The π population of C3 in quinolizinium from density matrices under an energy cap

Quinolizinium, C₉H₈N⁺, has the SMILES c1cc[n+]2ccccc2c1, whose order numbers its heavy atoms. It is held planar, with these (y, z) in Å and their images under y → −y: C1 (−2.43, 0.70), C2 (−2.39, −0.72), C3 (−1.20, −1.37), N4 (0, −0.67), C8 (1.25, 1.40), C9 (0, 0.73). Hydrogens lie on the outer bisectors, with C–H = 1.09 Å. Ĥ is the Coulomb Hamiltonian of 8 of its 10 valence π electrons (60 electrons in all are frozen) in 8 orbitals: π₂² π₃² π₄² π₅² of Hartree–Fock (RHF) in 6-31G, and the lowest 4 of the 5 virtual π combinations closest to the STO-3G space. Its rounded integrals define a finite-basis problem, not the continuum one. Energies are in mEh, with totals counted from E(RHF) = −399.564 Eh. The Fock levels are π₂ −633 (18% each on C2 and C6), π₃ −611 (21% each on C10 and C8), π₄ −540 (22% each on C2 and C6), π₅ −477 (19% each on C10 and C8), π₆ −40 (24% on C9), π₇ −16, π₈ 78 (16% each on C3 and C5) and π₉ 190 (19% each on C1 and C7). Percentages are uncertified weights of orbitals on atoms and, below, of vectors in excitations i → a of the RHF determinant (only the largest are listed).

ψ is the lowest of 900 ¹A₁ states (in C₂v), and A is the π population of C3, the number of electrons in its atomic orbital, averaged over its C₂v images. Operators are projected on these states. Atomic orbitals are the valence STO-3G functions, projected on all valence π orbitals, inactive ones included, and Löwdin-orthogonalized. Enclose ⟨A⟩ in ψ by semidefinite programs over the 580 elements of the one- and two-electron density matrices, given the electron number N, the spin S and an upper bound U on the energy. Bounds are rounded outwards. Widths are taken from the printed bounds; other table entries, intermediate steps and diagnostics use unrounded values.

The one-electron matrix of A has the rounded eigenvalues 0 (×6), 0.329, 0.5, and the frozen electrons add 0.217. Filling the unrounded ones from either end with 4 pairs gives A₋ = 0.21 ≤ A ≤ A₊ = 1.88. Shell by shell, RHF gives 0.2169 (frozen electrons) + 2×0.1061 (π₂) + 2×0.0486 (π₃) + 2×0.0667 (π₄) + 2×0.1623 (π₅) ≈ 0.984. Every state has ⟨O†O⟩ ≥ 0 for O ~ aa (D), a†a† (Q) and a†a (G), and ⟨O†O + OO†⟩ ≥ 0 for aaa (T1) and a†aa (T2). For O ~ a†a that keep its spin and spatial symmetry, the eigenstate ψ also obeys 12 Brillouin equations ⟨[Ĥ, O]⟩ = 0 (B) and, being the lowest, stability, ⟨[O†, [Ĥ, O]]⟩ ≥ 0 (St). So ⟨A⟩ lies between the extremes of A over all density matrices that pass these tests and have ⟨Ĥ⟩ ≤ U; no gap is needed. With U = −77.12, from full CI, verified dual solutions give these intervals, whose widths are in units of 0.0106, the distance from RHF's 0.9842 to the uncertified true 0.9948:
conditions | largest block | seconds | energy ≥ | ⟨A⟩ | width
D and occupations ≤ 2 | 20 | 0.32 | −1947 | [0.21, 1.88] | 160
DQ | 20 | 0.45 | −685 | [0.55, 1.48] | 88
DQG | 32 | 0.91 | −99 | [0.84, 1.16] | 30
DQG + B | 32 | 0.86 | −99 | [0.948, 1.048] | 9.4
DQG + T1 + T2 | 256 | 33 | −78.10 | [0.961, 1.029] | 6.4
DQG + T1 + T2 + B | 256 | 30 | −78.10 | [0.986, 1.004] | 1.7

B removes 69% of the DQG width. It cannot raise the energy bound, since the relaxed set is closed under orbital rotations. T1 and T2 take the distance from that bound to U from 21.88 to 0.98, for which a square-root law predicts a width of 0.32×√(0.98/21.88) ≈ 0.068; it is 0.068. Keeping occupations between 0 and 2, DQG + B gives [0.92, 1.07] without D, [0.93, 1.06] without Q and [0.66, 1.39] without G.

On states of this N and S, with the squares O†O sorted by O's spin, the DQG certificates read, with rounded multipliers, A − 0.84 ⪰ 0.00371(U − Ĥ) + squares, whose mean in ψ includes 37% from singlet G, 20% from singlet D and 20% from triplet G; and 1.16 − A ⪰ 0.00359(U − Ĥ) + squares, whose mean in ψ includes 39% from singlet G, 23% from triplet G and 17% from singlet D. DQG's extreme one-electron density matrices (uncertified) differ most in:
element | of A | at the minimum | in ψ | at the maximum
π₅–π₇ | 0.163 | −0.151 | 0.017 | 0.197
π₂–π₇ | 0.132 | −0.106 | −0.004 | 0.127
π₃–π₆ | 0.049 | −0.093 | 0.015 | 0.091
π₄–π₈ | 0.105 | −0.085 | 0.003 | 0.089
The minimum has |⟨[Ĥ, O]⟩| = 160 for the rotation of π₅ into π₇, and a violated doublet T2 condition, led by a†(π₇) a(π₅) a(π₈). The maximum has |⟨[Ĥ, O]⟩| = 150 for the rotation of π₅ into π₇, and a violated doublet T2 condition, led by a†(π₃) a(π₅) a(π₄).

Looser caps give these intervals, beside the extremes over genuine states under the same cap:
cap U | all ¹A₁ states (uncertified) | DQG | DQG + B | DQG + B + St
none | – | [0.21, 1.88] | [0.25, 1.86] | [0.46, 1.59]
0 (RHF) | [0.69, 1.29] | [0.66, 1.33] | [0.87, 1.12] | [0.87, 1.12]
−71.7 (CISD) | [0.91, 1.07] | [0.82, 1.18] | [0.94, 1.06] | [0.94, 1.06]
−77.12 (full CI) | [0.9911, 0.9985] | [0.84, 1.16] | [0.948, 1.048] | [0.948, 1.048]

Under the RHF and CISD caps, DQG + B gives a narrower interval than perfect knowledge of which density matrices belong to states would. With no cap, B and St leave 68% of DQG's interval, and B alone 96%. The RHF value, 0.9842, is first excluded by DQG + T1 + T2 + B, and that proves that correlation in this space raises ⟨A⟩ by 0.001 to 0.020.